The ground-state spin of Fe₆ as a doubly bridged pair of triangles

All 6 sites are Fe³⁺ (s = 5/2). H = Σ J Sᵢ·Sⱼ over 8 bonds (model values, cm⁻¹):
J = 20 on 2–3, 2–5, 3–4, 4–5
J = 10 on 1–2, 1–3, 4–6, 5–6
Without diagonalizing, which total spin from 0 to 15 has the least energy E(S)? M is the total Sᶻ.

Bounds are rounded outwards (lower ones down, upper ones up). Differences and the percentage come from the printed bounds.

Lieb–Mattis fails on the loop 1–2–3–1, with its 3 antiferromagnetic bonds. A best collinear state turns 2, 4 down and frustrates 1–3, 5–6, for an energy −750 + 2×125 = −500 and |M| = 5. Others tie with it at |M| = 0.

S(A) sums the spins on the sites A, and a ⊗ b → c gives the sizes of two spins and of their sum. In a coupled state Sᵢ acts as gᵢS(A) (projection theorem), with g = 1 at first. Joining A to B adds the energy K times the product S(A)·S(B), where K = Σ J gᵢgⱼ over the bonds between them:
  Align S(1,6) to 5: g = 1/2.
  Align S(2,4) to 5: g = 1/2.
  Align S(3,5) to 5: g = 1/2.
  S(2,4) with S(3,5), 5 ⊗ 5 → 1: product (2 − 30 − 30)/2 = −29, K = 4×20×(1/2)×(1/2) = 20, energy −580; g scales by 1/2 and 1/2.
  S(1,6) with S(2,3,4,5), 5 ⊗ 1 → 4: product (20 − 30 − 2)/2 = −6, K = 4×10×(1/4)×(1/2) = 5, energy −30.
So min E ≤ −580 − 30 = −610, with S = 4. A matrix-product state certifies E(0) ≤ −632.1. Any sector with a lower bound above that is out.

Split H − 55M into solvable pieces, whose minima add up to a lower bound. M′ is a piece's own M:
  10 S₂·S₅ − 10M′ is least at 5/2 ⊗ 5/2 → 0: 10×(−8.75) − 10×0 = −87.5; likewise S₃·S₄
  5 S(1,2,3)² − 35M′ is least at spin 5/2: 5×8.75 − 35×(5/2) = −43.75; likewise S(4,5,6)²
  10 S(2,4)·S(3,5) − 10M′ is least at 5 ⊗ 5 → 0: 10×(−30) − 10×0 = −300
Bonds in several pieces get their full J: 2×10 = 20 on 2–3, 2–5 (and bonds equivalent by symmetry). The pieces' fields total 35 on 1, 6; 35 + 2×10 = 55 on 2, 3, 4, 5. The field missing on single spins costs at most 2×20×(5/2) = 100. Subtract the squares' s(s+1) terms, 262.5. The sum is −2×87.5 − 2×43.75 − 300 − 100 − 262.5 = −925, so at M = S, E(S) ≥ −925 + 55S. That reaches −632.1 at S ≈ 5.33, and excludes S ≥ 6.

A moment bound minimizes ⟨H⟩ requiring only ⟨O†O⟩ ≥ 0 for spin polynomials O of a given degree (at degree 3, scalars and vectors on connected sites), and that S² acts as S(S+1) in the moments used. Optimality adds two facts about a sector's lowest state: ⟨[H, Sᵢ·Sⱼ×Sₖ]⟩ = 0, and ⟨[O, [H, O]]⟩ ≥ 0 for O = Σ c Sᵢ·Sⱼ. Certified bounds on E(S) (costs are for S = 0), with a dash where one wasn't run:
S | multiplets | degree 1 (6 moments, <0.1 s) ≥ | degree 2 (45, <0.1 s) ≥ | + optimality (45, <0.1 s) ≥ | + degree 3 (157, 0.5 s) ≥ | trial ≤
0 | 111 | −743.76 | −641.40 | −637.56 | −632.26 | −632.10
1 | 315 | −741.76 | −639.61 | −636.20 | −631.05 | −630.10
2 | 475 | −737.76 | −635.83 | −633.06 | −628.14 | –
3 | 575 | −731.76 | −629.64 | – | – | –
4 | 609 | −723.76 | −620.56 | – | – | −610.00
5 | 581 | −711.06 | −604.85 | – | – | –
The spins not listed are already excluded.

Degree 1 removes none; degree 2 removes S = 3, 4 and 5; optimality removes none; degree 3 removes S = 1 and 2. E(0) is enclosed to 0.16 cm⁻¹ (0.025% of 632.1). So the ground state has S = 0. The lowest level of another spin lies between −631.05 + 632.1 = 1.05 and −630.1 + 632.26 = 2.16 cm⁻¹ higher.

Uncertified, symmetrized ⟨Sᵢ·Sⱼ⟩ at S = 0 in the last relaxation (trial state in brackets), for one bond of each symmetry class: −1.89 (−1.89) on 1–2, −6.45 (−6.45) on 2–3, −7.47 (−7.46) on 2–5.